Which operators carry a lower bound: 8 electrons in 6 orbitals of chlorocarbene with its C–Cl bond stretched to 3.50 Å

Chlorocarbene (CHCl, SMILES [CH]Cl), with its C–Cl bond stretched from 1.64 to 3.50 Å. It lies in the xy plane. We keep 8 electrons in 6 atom-centred combinations of RHF/6-31G orbitals, and freeze the other 16. They are 1 = sp(C), 2 = pz(Cl), 3 = p(Cl), 4 = p(C→Cl), 5 = p(Cl→C), 6 = pz(C).

Let a_p and b_p remove an up and a down electron from orbital p, and E_pq = a_p†a_q + b_p†b_q. Then H = Σ h_pq E_pq + ½ Σ (pq|rs) (E_pq E_rs − δ_qr E_ps) is defined by these rounded integrals, with h_pq = h_qp and (pq|rs) = (qp|rs) = (rs|pq). Any others are set to zero. That can drop small repulsion integrals, apart from their mean field, which we add to h. With that and the rounding, this H is only a model of the active space. Energies are in millihartree.
h11 = −2440, h22 = −2823, h33 = −2824, h44 = −2179, h55 = −2837, h66 = −2141, h13 = −2, h14 = −110, h15 = 2, h26 = −1, h35 = −3, h45 = 18
(11|11) = 669, (11|22) = 150, (11|33) = 150, (11|44) = 559, (11|55) = 165, (11|66) = 568, (22|22) = 516, (22|33) = 459, (22|44) = 155, (22|55) = 453, (22|66) = 146, (33|33) = 516, (33|44) = 155, (33|55) = 453, (33|66) = 146, (44|44) = 591, (44|55) = 173, (44|66) = 538, (55|55) = 503, (55|66) = 160, (66|66) = 608
(14|14) = 95, (16|16) = 97, (23|23) = 28, (25|25) = 28, (35|35) = 28, (45|45) = 2, (46|46) = 31
(11|14) = −5, (11|15) = −3, (11|26) = −2, (11|35) = 2, (11|45) = −12, (22|14) = 17, (22|15) = −2, (22|45) = −4, (33|14) = 17, (33|15) = −2, (33|45) = −4, (44|14) = 10, (44|45) = −12, (55|14) = 21, (55|15) = −2, (55|45) = −4, (66|14) = 2, (66|15) = −2, (66|26) = −2, (66|45) = −12
(14|15) = −3, (14|45) = 2, (16|46) = 4

E₀ is the lowest energy of this finite-basis H for 8 electrons with total spin 0. ⟨H⟩ is linear in the moments γ_pq = ⟨E_pq⟩ and Γ(pq|rs) = ⟨E_pq E_rs⟩ − δ_qr γ_ps, the spin-free one- and two-electron reduced density matrices (RDMs). As H is real, we can take the state to be real, with γ_pq = γ_qp and Γ(pq|rs) = Γ(rs|pq) = Γ(qp|sr). Minimizing ⟨H⟩ over all values of the moments that meet a chosen set of necessary conditions is a semidefinite program, and gives a lower bound (the variational 2-RDM method, or bootstrap).

Our operators are the excitations E_pq, the triplet excitations M_pq = √6 b_p†a_q, the singlet pairs S_pq = b_q a_p + b_p a_q, the triplet pairs T_pq = √6 a_q a_p, the hole pairs S† and T†, and c_p = √2 a_p and c†. The square roots only clear fractions. Averaging a state over all directions of its spin leaves γ and Γ unchanged, so we always do so, for trial states too. Then γ and Γ determine the averages of our operators' products. Normal ordering gives
⟨E_pq†E_rs⟩ = δ_pr γ_qs + Γ(qp|rs)
⟨M_pq†M_rs⟩ = 3δ_pr γ_qs − Γ(qp|rs) − 2Γ(qs|rp)
⟨S_pq†S_rs⟩ = Γ(pr|qs) + Γ(ps|qr)
⟨T_pq†T_rs⟩ = Γ(pr|qs) − Γ(ps|qr)
For holes, add 2δ_pq w_rs + 2δ_rs w_pq − δ_ps w_rq − δ_rq w_ps to each Γ(pq|rs), where w = δ − γ.

The N-representability conditions that we impose are:
- Sum rules, two for the number of electrons and one for the total spin: Σ γ_pp = 8, Σ_r Γ(pq|rr) = 7γ_pq and Σ_r Γ(pr|rq) = −2γ_pq.
- Box bounds: 0 ≤ γ_pp ≤ 2, 0 ≤ Γ(pp|qq) ≤ 4, and any other γ is within ±1 and Γ within ±2.
- ⟨A†A⟩ ≥ 0 for each single operator A above.
- The square O†O has ⟨O†O⟩ ≥ 0 for every real combination O of the operators in a chosen basis, so that their moment matrix ⟨A†B⟩ is positive semidefinite. It has a block for each type of operator, and the constant 1 counts as type E. Complete blocks give the P (S, T), Q (S†, T†) and G (E, M) conditions.

This H is small enough to diagonalize, so we do that first. To make a trial state, we take the main kets of the exact lowest state, and optimize and round their amplitudes. This trial state, which we don't normalize, gives an upper bound. In its kets, pq creates the singlet pair a_p†b_q† + a_q†b_p†, and pp creates a_p†b_p†.
ψ = 50|11 22 33 45⟩ + 21|11 22 33 55⟩ − 9|22 33 45 66⟩ + 7|11 26 33 55⟩ + 5|11 22 33 44⟩ − 4|22 33 55 66⟩ − 3|15 22 33 44⟩ − 3|22 33 44 55⟩ + |11 26 33 45⟩ − |26 33 44 55⟩
Its energy is U ≈ −12636.374. The orbitals hold 1.93, 1.98, 2.00, 0.91, 1.09 and 0.08 electrons, each rounded separately. By the gap we mean U minus the lower bound, and by a gain or loss a rise or fall of the lower bound. We also use E₀ to judge our progress and decide when to stop.

We start with all 157 operators in the basis. The bound is then −12639.56, and the gap is 3.19. Adding the T1 and T2 conditions as well, ⟨O†O + OO†⟩ ≥ 0 for every cubic O, would leave 0.582. The question is which of our operators the bound needs, if we let the gap grow to a limit of about 8.5. Choices are made before rounding, and ties or very near ties are broken arbitrarily. Gains, losses and computed bounds follow from the rounded gaps, so a very small gain or loss shows as zero. Moments, matrix entries, weights and other diagnostics are each rounded from unrounded values, so they can disagree in the last digits, or show as zero when small. Numbers are computed in floating point unless they are called proved. Proved bounds are rounded outwards, and the windows between them come from the printed numbers. By the minimizer we mean the optimal moments, taken near their analytic centre if they aren't unique.

Leaving aside the smallest blocks:
block | operators | gap without it | gap with no other block
E | 37 | 95.2 | 93.4
M | 36 | 5.17 | 257.0
S | 21 | 5.72 | 440
S† | 21 | 41.6 | 241.1
T | 15 | 3.19 | 1089
T† | 15 | 7.18 | 1056

The dual solution is a certificate: it writes ⟨H⟩ as the bound plus nonnegative terms, such as weighted squares. A term's slack is its value in ψ, so the slacks add up to the gap and show where the bound, or ψ, falls short. In a tight certificate, an operator's square can therefore have a large weight only if the operator nearly annihilates ψ. A certificate's split into squares isn't unique, so squares that we quote in different places can come from different splits.

These are some of the certificate's main squares:
weight | operator | slack
128 | S55† + 0.09 S45† + … | 0.08
105 | S11† + 0.22 S44† + 0.2 S66† + 0.09 S14† + … | 0.53
102 | E66 + 0.96 E11 + 0.89 E44 − 2.72 + … | 0.36
53 | M11 − 0.15 M66 + 0.1 M45 − 0.09 M54 + … | 0.44
28 | E14 − 0.13 E15 + 0.11 E55 − 0.23 + … | 0.85
26 | E16 + 0.19 E61 + 0.11 E46 − 0.08 E56 + … | 0.06
4.1 | S66 + 0.77 S44 + 0.22 S11 − 0.09 S14 + … | 0.04
0.40 | M44 + 0.98 M55 − 0.63 M54 − 0.48 M15 + … | 0.02
To see why S55† and S45† go together, note that S55†|11 22 33 44⟩ = −S45†|11 22 33 45⟩. These kets have amplitudes 5 and 50 in ψ, so they cancel in S55† + 0.1 S45†. Its square averages to 0.00057 in ψ, against 0.017 for S55† alone.
Note that S11†|22 33 45 66⟩ = S66†|11 22 33 45⟩. These kets have amplitudes −9 and 50 in ψ, so they cancel in S11† + 0.18 S66†. Its square averages to 0.0088 in ψ, against 0.13 for S11† alone.
The sum E11 + E66 counts the electrons in sp(C) and pz(C) together, and that number fluctuates much less than its parts: its variance is 0.027 in ψ, against 0.13 for E66 alone.

We first remove the whole of blocks T, c and c†, which leaves a gap of 3.19. We then try removing each operator in turn, and drop E12, E13, E21, E23, E24, E31, E32, E33, E36, E42, E43, E53, E63, E64, M12, M13, M21, M22, M23, M32, M33, M35, M36, M42, M43, M52, M63, M65, S12, S13, S15, S16, S22, S23, S24, S25, S33, S34, S35, S36, S46, S55, S56, T14† and T45†, which add little. That leaves a gap of 3.23. From here we remove one operator at a time. Removing an operator is like adding an infinite ε to its diagonal entry in the moment matrix. As ε grows, the bound falls at the rate Z, the operator's diagonal entry in the certificate's Gram matrix. But Z shrinks as other operators take over, at first over the range r = −Z/(dZ/dε). So Zr is a rough guide to the loss. It is usually too low, and far too low if the others can't take over fully. One extra solve gives Z and r for every operator, from the interior-point solver's Hessian on the central path at a barrier weight of gap/200. The first time, we try every removal by solving again. After that we try the four with the least Zr, five at random, and those that lost least when last tried. We take the one that loses least, and the tables show it with a random sample of the others that we tried.

Next we remove these, with the gap after each: M61 → 3.23; T26† → 3.23; M16 → 3.23; M64 → 3.23; M25 → 3.23; M56 → 3.24; E22 → 3.24; T16† → 3.25; M53 → 3.26; M24 → 3.27; M46 → 3.27; S26 → 3.28; E65 → 3.29; M34 → 3.30; E62 → 3.32.

With 70 operators left, the gap is 3.32. We try 12 removals, and show 9.
operator | Z | r | Zr | loss
E25 | 0.18 | 0.095 | 0.017 | 0.04
E34 | 0.68 | 0.035 | 0.024 | 0.03
E56 | 0.72 | 0.063 | 0.045 | 0.12
M26 | 1.0 | 0.076 | 0.076 | 0.04
M45 | 0.13 | 0.48 | 0.062 | 0.22
M62 | 0.0062 | 3.3 | 0.020 | 0.03
S44 | 2.3 | 0.27 | 0.62 | 7.63
S45 | 0.014 | 1.5 | 0.021 | 0.04
S25† | 237 | 0.0064 | 1.5 | 3.63
We remove M62, which moves an electron from pz(Cl) to pz(C) and flips its spin.

Next we remove T46†, which leaves a gap of 3.37.

With 68 operators left, the gap is 3.37. We try 11 removals, and show 7.
operator | Z | r | Zr | loss
E26 | 2.4 | 0.062 | 0.15 | 2.28
E34 | 0.70 | 0.036 | 0.025 | 0.03
E52 | 0.046 | 0.54 | 0.025 | 0.05
E55 | 2.6 | 0.075 | 0.20 | 0.57
S45 | 0.014 | 1.5 | 0.021 | 0.04
T15† | 1.1 | 0.052 | 0.057 | 0.03
T35† | 170 | 0.0030 | 0.51 | 4.43
We remove T15†, which puts a triplet pair into sp(C) and p(Cl→C).
The new minimizer has Γ(11|35) = −0.14 (0.00 in ψ; coefficient 4 in ⟨H⟩, counting every term with this moment) and Γ(13|51) = 0.09 (0.00 in ψ; coefficient 0 in ⟨H⟩). For A = T13† and B = T15†,
⟨A†A⟩ = 6 − 3γ11 − 3γ33 + Γ(11|33) − Γ(13|31) = 0.009
⟨A†B⟩ = −3γ35 + Γ(11|35) − Γ(13|51) = −0.068, ⟨B†B⟩ = 6 − 3γ11 − 3γ55 + Γ(11|55) − Γ(15|51) = 0.06
So O = A + 0.7B has ⟨O†O⟩ = −0.057, against 0.041 in ψ.

With 67 operators left, the gap is 3.40. We try 12 removals, and show 5.
operator | Z | r | Zr | loss
E25 | 0.18 | 0.10 | 0.018 | 0.05
E41 | 0.10 | 0.48 | 0.048 | 0.03
M31 | 0.30 | 0.087 | 0.026 | 0.06
S14 | 0.050 | 0.53 | 0.027 | 0.03
T13† | 1.2 | 0.045 | 0.054 | 0.06
We remove E41, which moves an electron from sp(C) to p(C→Cl). That makes S11† matter more: its loss rises from 19.72 to 26.46.

With 66 operators left, the gap is 3.43. We try 11 removals, and show 6.
operator | Z | r | Zr | loss
E25 | 0.18 | 0.10 | 0.018 | 0.05
E52 | 0.048 | 0.58 | 0.028 | 0.05
M45 | 0.14 | 0.53 | 0.074 | 0.21
S14 | 0.049 | 0.52 | 0.025 | 0.02
S16† | 31 | 0.018 | 0.56 | 0.08
T12† | 0.93 | 0.042 | 0.039 | 0.06
We remove S14, which takes a singlet pair from sp(C) and p(C→Cl).
The new minimizer has Γ(46|46) = −0.023 (0.004 in ψ; coefficient 31 in ⟨H⟩). For A = S66, B = S44, C = S11 and D = S14,
⟨A†A⟩ = 2Γ(66|66) = 0.1800
⟨A†B⟩ = 2Γ(46|46) = −0.0450, ⟨B†B⟩ = 2Γ(44|44) = 0.1035
⟨A†C⟩ = 2Γ(16|16) = −0.709, ⟨B†C⟩ = 2Γ(14|14) = −0.124, ⟨C†C⟩ = 2Γ(11|11) = 3.80
⟨A†D⟩ = 2Γ(16|46) = −0.017, ⟨B†D⟩ = 2Γ(14|44) = 0.104, ⟨C†D⟩ = 2Γ(11|14) = 0.11, ⟨D†D⟩ = Γ(11|44) + Γ(14|41) = 0.79
So O = A + 0.8B + 0.2C − 0.1D has ⟨O†O⟩ = −0.0068, against 0.017 in ψ.

With 65 operators left, the gap is 3.45. We try 9 removals, and show 5.
operator | Z | r | Zr | loss
E25 | 0.18 | 0.10 | 0.018 | 0.05
E45 | 0.30 | 1.0 | 0.30 | 0.54
E52 | 0.048 | 0.58 | 0.028 | 0.05
M31 | 0.32 | 0.088 | 0.028 | 0.07
S45 | 0.013 | 1.4 | 0.018 | 0.03
We remove S45, which takes a singlet pair from p(C→Cl) and p(Cl→C).
The new minimizer has Γ(46|46) = −0.023 (0.004 in ψ; coefficient 31 in ⟨H⟩) and Γ(46|56) = 0.07 (−0.01 in ψ; coefficient 0 in ⟨H⟩). For A = S66, B = S44, C = S11 and D = S45,
⟨A†A⟩ = 2Γ(66|66) = 0.179
⟨A†B⟩ = 2Γ(46|46) = −0.046, ⟨B†B⟩ = 2Γ(44|44) = 0.104
⟨A†C⟩ = 2Γ(16|16) = −0.706, ⟨B†C⟩ = 2Γ(14|14) = −0.13, ⟨C†C⟩ = 2Γ(11|11) = 3.80
⟨A†D⟩ = 2Γ(46|56) = 0.150, ⟨B†D⟩ = 2Γ(44|45) = 0.14, ⟨C†D⟩ = 2Γ(14|15) = 0.14, ⟨D†D⟩ = Γ(44|55) + Γ(45|54) = 1.66
So O = A + 0.7B + 0.2C − 0.2D has ⟨O†O⟩ = −0.045, against 0.042 in ψ.

With 64 operators left, the gap is 3.48. We try 12 removals, and show 8.
operator | Z | r | Zr | loss
E25 | 0.18 | 0.10 | 0.018 | 0.06
E34 | 0.54 | 0.054 | 0.029 | 0.08
M15 | 0.27 | 0.18 | 0.049 | 0.32
M26 | 1.0 | 0.065 | 0.065 | 0.06
M31 | 0.33 | 0.088 | 0.029 | 0.07
S16† | 33 | 0.021 | 0.69 | 0.10
S45† | 1.5 | 2.2 | 3.3 | 6.03
S46† | 0.20 | 0.61 | 0.12 | 0.09
We remove M26, which moves an electron from pz(C) to pz(Cl) and flips its spin.
The new minimizer has Γ(24|46) = −0.09 (−0.02 in ψ; coefficient 0 in ⟨H⟩) and Γ(22|66) = 0.24 (0.14 in ψ). For A = M26, B = M44 and C = M55,
⟨A†A⟩ = 3γ66 − 2Γ(22|66) − Γ(26|62) = 0.00
⟨A†B⟩ = −2Γ(24|46) − Γ(26|44) = 0.17, ⟨B†B⟩ = 3γ44 − 3Γ(44|44) = 2.40
⟨A†C⟩ = −2Γ(25|56) − Γ(26|55) = −0.01, ⟨B†C⟩ = −Γ(44|55) − 2Γ(45|54) = −2.43, ⟨C†C⟩ = 3γ55 − 3Γ(55|55) = 2.50
So O = A − 0.7B − 0.6C has ⟨O†O⟩ = −0.19, against 0.030 in ψ.

Next we remove these, with the gap after each: E25 → 3.58; E52 → 3.58.

With 61 operators left, the gap is 3.58. We try 8 removals.
operator | Z | r | Zr | loss
E34 | 0.48 | 0.061 | 0.029 | 0.08
E55 | 2.9 | 0.10 | 0.29 | 0.80
M31 | 0.38 | 0.088 | 0.033 | 0.06
S13† | 1.5 | 0.026 | 0.039 | 0.11
S25† | 238 | 0.0056 | 1.3 | 6.52
S45† | 1.5 | 2.4 | 3.6 | 6.30
T12† | 1.0 | 0.033 | 0.033 | 0.04
T13† | 1.1 | 0.030 | 0.033 | 0.04
We remove T13†, which puts a triplet pair into sp(C) and p(Cl).
The new minimizer has γ55 = 1.16 (1.09 in ψ) and γ15 = 0.026 (−0.002 in ψ; coefficient 4 in ⟨H⟩). For A = T13† and B = T35†,
⟨A†A⟩ = 6 − 3γ11 − 3γ33 + Γ(11|33) − Γ(13|31) = 0
⟨A†B⟩ = 3γ15 + Γ(13|35) − Γ(15|33) = 0.017, ⟨B†B⟩ = 6 − 3γ33 − 3γ55 + Γ(33|55) − Γ(35|53) = 0.000
So O = A − B has ⟨O†O⟩ = −0.034, against 0 in ψ.

Next we remove T12†, which leaves a gap of 3.62.

With 59 operators left, the gap is 3.62. We try 10 removals, and show 5.
operator | Z | r | Zr | loss
E56 | 0.62 | 0.091 | 0.056 | 0.08
M31 | 0.41 | 0.094 | 0.039 | 0.06
M54 | 0.51 | 0.065 | 0.033 | 0.12
S22† | 109 | 0.0018 | 0.20 | 114.6
S36† | 0.46 | 0.085 | 0.039 | 2.64
We remove M31, which moves an electron from sp(C) to p(Cl) and flips its spin.
The new minimizer has Γ(55|55) = 0.34 (0.20 in ψ) and γ44 = 0.86 (0.91 in ψ). For A = M31, B = M44, C = M55 and D = M14,
⟨A†A⟩ = 3γ11 − 2Γ(11|33) − Γ(13|31) = 0.020
⟨A†B⟩ = −Γ(13|44) − 2Γ(14|43) = −0.009, ⟨B†B⟩ = 3γ44 − 3Γ(44|44) = 2.44
⟨A†C⟩ = −Γ(13|55) − 2Γ(15|53) = −0.036, ⟨B†C⟩ = −Γ(44|55) − 2Γ(45|54) = −2.431, ⟨C†C⟩ = 3γ55 − 3Γ(55|55) = 2.48
⟨A†D⟩ = −3Γ(13|14) = −0.071, ⟨B†D⟩ = −3Γ(14|44) = −0.16, ⟨C†D⟩ = −Γ(14|55) − 2Γ(15|54) = 0.09, ⟨D†D⟩ = 3γ44 − 2Γ(11|44) − Γ(14|41) = 0.19
So O = A + 0.6B + 0.6C + 0.5D has ⟨O†O⟩ = −0.079, against 0.030 in ψ.

Next we remove these, with the gap after each: E34 → 3.70; S46† → 3.75.

With 56 operators left, the gap is 3.75. We try 18 removals, and show 6.
operator | Z | r | Zr | loss
E56 | 0.37 | 0.093 | 0.034 | 0.06
M14 | 0.71 | 0.15 | 0.11 | 0.22
M51 | 0.28 | 1.6 | 0.45 | 0.96
M54 | 0.47 | 0.065 | 0.031 | 0.16
S15† | 0.77 | 0.079 | 0.061 | 3.53
S16† | 15 | 0.0032 | 0.048 | 3.91
We remove E56, which moves an electron from pz(C) to p(Cl→C).
The new minimizer has Γ(56|65) = −0.157 (−0.05 in ψ; coefficient 0 in ⟨H⟩), Γ(16|61) = −0.091 (−0.02 in ψ; coefficient 97 in ⟨H⟩), Γ(16|65) = 0.029 (0.000 in ψ; coefficient 0 in ⟨H⟩), γ11 = 1.91, γ66 = 0.160, Γ(16|16) = −0.35 and Γ(16|56) = 0.04. For O = E16 − E56 + 0.2 E61,
⟨O†O⟩ = [γ66 + Γ(16|61)] + [γ66 + Γ(56|65)] + 0.04[γ11 + Γ(16|61)] − 2Γ(16|65) + 0.4Γ(16|16) − 0.4Γ(16|56) = 0.069 + 0.003 + 0.073 − 0.058 − 0.140 − 0.016 = −0.069, against 0.031 in ψ.

With 55 operators left, the gap is 3.81. We try 12 removals, and show 8.
operator | Z | r | Zr | loss
E44 | 86 | 0.087 | 7.5 | 88.4
M14 | 0.66 | 0.16 | 0.11 | 0.19
M45 | 0.15 | 0.65 | 0.10 | 0.28
M54 | 0.49 | 0.058 | 0.028 | 0.13
M55 | 0.66 | 0.26 | 0.17 | 0.29
M66 | 0.44 | 0.26 | 0.11 | 0.26
S12† | 1.6 | 0.026 | 0.042 | 3.91
S14† | 26 | 0.036 | 0.94 | 8.46
We remove M54, which moves an electron from p(C→Cl) to p(Cl→C) and flips its spin.
The new minimizer has γ44 = 0.87 (0.91 in ψ) and Γ(55|55) = 0.33 (0.20 in ψ). For A = M54, B = M55, C = M44 and D = M66,
⟨A†A⟩ = 3γ44 − 2Γ(44|55) − Γ(45|54) = 0.066
⟨A†B⟩ = 3γ45 − 3Γ(45|55) = 0.224, ⟨B†B⟩ = 3γ55 − 3Γ(55|55) = 2.488
⟨A†C⟩ = −3Γ(44|45) = −0.135, ⟨B†C⟩ = −Γ(44|55) − 2Γ(45|54) = −2.442, ⟨C†C⟩ = 3γ44 − 3Γ(44|44) = 2.50
⟨A†D⟩ = −Γ(45|66) − 2Γ(46|65) = −0.091, ⟨B†D⟩ = −Γ(55|66) − 2Γ(56|65) = 0.045, ⟨C†D⟩ = −Γ(44|66) − 2Γ(46|64) = −0.095, ⟨D†D⟩ = 3γ66 − 3Γ(66|66) = 0.22
So O = A − 0.6B − 0.5C + 0.3D has ⟨O†O⟩ = −0.035, against 0.018 in ψ.

With 54 operators left, the gap is 3.94. We try 13 removals, and show 9.
operator | Z | r | Zr | loss
E16 | 22 | 0.035 | 0.77 | 0.33
M14 | 0.75 | 0.17 | 0.13 | 0.17
M45 | 0.18 | 0.95 | 0.17 | 0.36
M66 | 0.36 | 0.28 | 0.10 | 0.20
S12† | 1.6 | 0.025 | 0.040 | 3.91
S22† | 109 | 0.0021 | 0.23 | 115.5
S23† | 157 | 0.00036 | 0.057 | 7.38
S25† | 237 | 0.0069 | 1.6 | 11.25
S36† | 0.50 | 0.093 | 0.047 | 7.38
We remove M14, which moves an electron from p(C→Cl) to sp(C) and flips its spin.
The new minimizer has Γ(55|55) = 0.35 (0.20 in ψ) and γ44 = 0.86 (0.91 in ψ). For A = M44, B = M55, C = M14 and D = M45,
⟨A†A⟩ = 3γ44 − 3Γ(44|44) = 2.466
⟨A†B⟩ = −Γ(44|55) − 2Γ(45|54) = −2.430, ⟨B†B⟩ = 3γ55 − 3Γ(55|55) = 2.469
⟨A†C⟩ = −3Γ(14|44) = −0.173, ⟨B†C⟩ = −Γ(14|55) − 2Γ(15|54) = 0.085, ⟨C†C⟩ = 3γ44 − 2Γ(11|44) − Γ(14|41) = 0.181
⟨A†D⟩ = 3γ45 − 3Γ(44|45) = 1.260, ⟨B†D⟩ = −3Γ(45|55) = −1.143, ⟨C†D⟩ = −3Γ(14|54) = 0.020, ⟨D†D⟩ = 3γ55 − 2Γ(44|55) − Γ(45|54) = 0.98
So O = A + 0.8B + 0.6C − 0.4D has ⟨O†O⟩ = −0.032, against 0.055 in ψ.

With 53 operators left, the gap is 4.11. We try 16 removals, and show 8.
operator | Z | r | Zr | loss
E46 | 1.0 | 0.67 | 0.67 | 1.72
E61 | 1.0 | 0.60 | 0.60 | 0.86
M11 | 44 | 0.37 | 16 | 2.81
M45 | 0.16 | 1.0 | 0.16 | 0.31
M66 | 0.26 | 0.28 | 0.073 | 0.13
S15† | 1.1 | 0.11 | 0.12 | 3.64
S23† | 157 | 0.00038 | 0.060 | 7.56
S36† | 0.46 | 0.10 | 0.046 | 7.57
We remove M66, which flips the spin in pz(C). That makes E61 matter more: its loss rises from 0.86 to 1.75.

With 52 operators left, the gap is 4.24. We try 10 removals, and show 8.
operator | Z | r | Zr | loss
E15 | 0.75 | 0.26 | 0.20 | 0.34
E54 | 4.7 | 8.6 | 40 | 22.02
M41 | 0.31 | 5.6 | 1.7 | 2.47
M55 | 0.36 | 0.17 | 0.061 | 0.12
S16† | 21 | 0.0025 | 0.053 | 3.95
S23† | 157 | 0.00039 | 0.061 | 7.60
S26† | 0.18 | 0.46 | 0.083 | 3.71
S36† | 0.45 | 0.11 | 0.050 | 7.62
We remove M55, which flips the spin in p(Cl→C).
The new minimizer has Γ(55|55) = 0.363 (0.20 in ψ), Γ(44|44) = 0.086 (0.02 in ψ), γ44 = 0.857 (0.91 in ψ), γ55 = 1.178, Γ(44|55) = 0.886 and Γ(45|54) = 0.780. For O = M44 + M55,
⟨O†O⟩ = [3γ44 − 3Γ(44|44)] + [3γ55 − 3Γ(55|55)] − 2[Γ(44|55) + 2Γ(45|54)] = 2.313 + 2.445 − 4.892 = −0.134, against 0.009 in ψ.

Next we remove E15, which leaves a gap of 4.66.

With 50 operators left, the gap is 4.66. We try 13 removals, and show 6.
operator | Z | r | Zr | loss
E35 | 3.3 | 0.13 | 0.43 | 7.96
E55 | 2.6 | 0.11 | 0.29 | 5.51
M15 | 0.42 | 0.75 | 0.32 | 1.09
S11 | 0.18 | 1.7 | 0.31 | 0.57
S16† | 18 | 0.0030 | 0.054 | 3.93
S36† | 0.48 | 0.14 | 0.067 | 8.50
We remove S11, which takes a singlet pair from sp(C). That makes S66† matter more: its loss rises from 26.0 to 35.2.

With 49 operators left, the gap is 5.23. We try 13 removals, and show 8.
operator | Z | r | Zr | loss
E45 | 0.35 | 1.1 | 0.39 | 0.66
E61 | 1.2 | 0.87 | 1.0 | 2.28
E66 | 99 | 0.13 | 13 | 118.8
M44 | 0.34 | 1.7 | 0.58 | 0.95
S16† | 18 | 0.0035 | 0.063 | 3.93
S23† | 159 | 0.00050 | 0.080 | 8.41
T23† | 126 | 0.00062 | 0.078 | 4.48
T35† | 174 | 0.0052 | 0.90 | 8.96
We remove E45, which moves an electron from p(Cl→C) to p(C→Cl).

With 48 operators left, the gap is 5.89. We try 12 removals, and show 8.
operator | Z | r | Zr | loss
E35 | 3.1 | 0.17 | 0.53 | 8.00
M15 | 0.35 | 0.44 | 0.15 | 0.92
S16† | 19 | 0.0039 | 0.074 | 3.95
S23† | 160 | 0.00058 | 0.093 | 8.77
S36† | 0.37 | 0.17 | 0.063 | 8.78
S55† | 132 | 0.73 | 96 | 165.7
S56† | 0.11 | 0.74 | 0.081 | 2.91
T35† | 186 | 0.0089 | 1.7 | 30.6
We remove M15, which moves an electron from p(Cl→C) to sp(C) and flips its spin.

Next we remove these, with the gap after each: M51 → 7.68; E51 → 8.46.

Every removal that we try now would take the gap past our limit, so we stop. A check of all the removals shows that the cheapest, of M44, would raise it to 9.32. We end with these 45 operators, for which the bound is −12644.83 and the gap is 8.46:
Block E: 1, E11, E14, E16, E26, E35, E44, E46, E54, E55, E61, E66
Block M: M11, M41, M44, M45
Block S: S44, S66
Block S†: all but S46†
Block T†: T23†, T24†, T25†, T34†, T35†, T36†, T56†

Losses don't add. Two operators that can stand in for each other lose more together than the sum, and two that need each other lose less. We try a random 40 of the 570 pairs that share an orbital or a block. These are the three that lose most relative to the sum, the two that lose least, and two more at random:
A | B | without A | without B | without both
E14 | S34† | 39.6 | 34.4 | 114.0
E46 | S66† | 7.32 | 35.8 | 57.9
M11 | S15† | 4.74 | 35.4 | 50.7
S44 | S66 | 6.11 | 6.11 | 6.11
S22† | S35† | 115.1 | 56.6 | 174.9
S23† | S66† | 7.15 | 35.8 | 45.1
S34† | T35† | 34.4 | 30.6 | 34.4

The sum-of-squares certificate for the conditions that we chose, rounded to rational numbers and verified in exact arithmetic, proves E₀ ≥ −12644.84. These are some of its main squares:
weight | operator | slack
133 | S55† + 0.11 S45† + 0.03 S15† + … | 0.1
99 | S11† + 0.24 S44† + 0.21 S66† + 0.03 S15† + … | 1.3
92 | E66 + 0.92 E11 + 0.91 E44 − 2.67 + … | 0.8
44 | M11 + 0.11 M45 − 0.08 M44 + 0.07 M41 | 0.3
32 | E16 + 0.21 E61 + 0.17 E46 | 0.1
31 | S14† + 0.21 S45† + 0.2 S15† + 0.13 S44† + … | 2.2
Since S15† puts an electron into the nearly full sp(C), it nearly annihilates ψ, and its square averages to only 0.034 there.

With the trial state, we have proved −12644.84 ≤ E₀ ≤ −12636.37, a window of 8.47. Our earlier diagonalization gave E₀ ≈ −12636.95, so the lower bound is off by 7.89 and the upper by 0.58.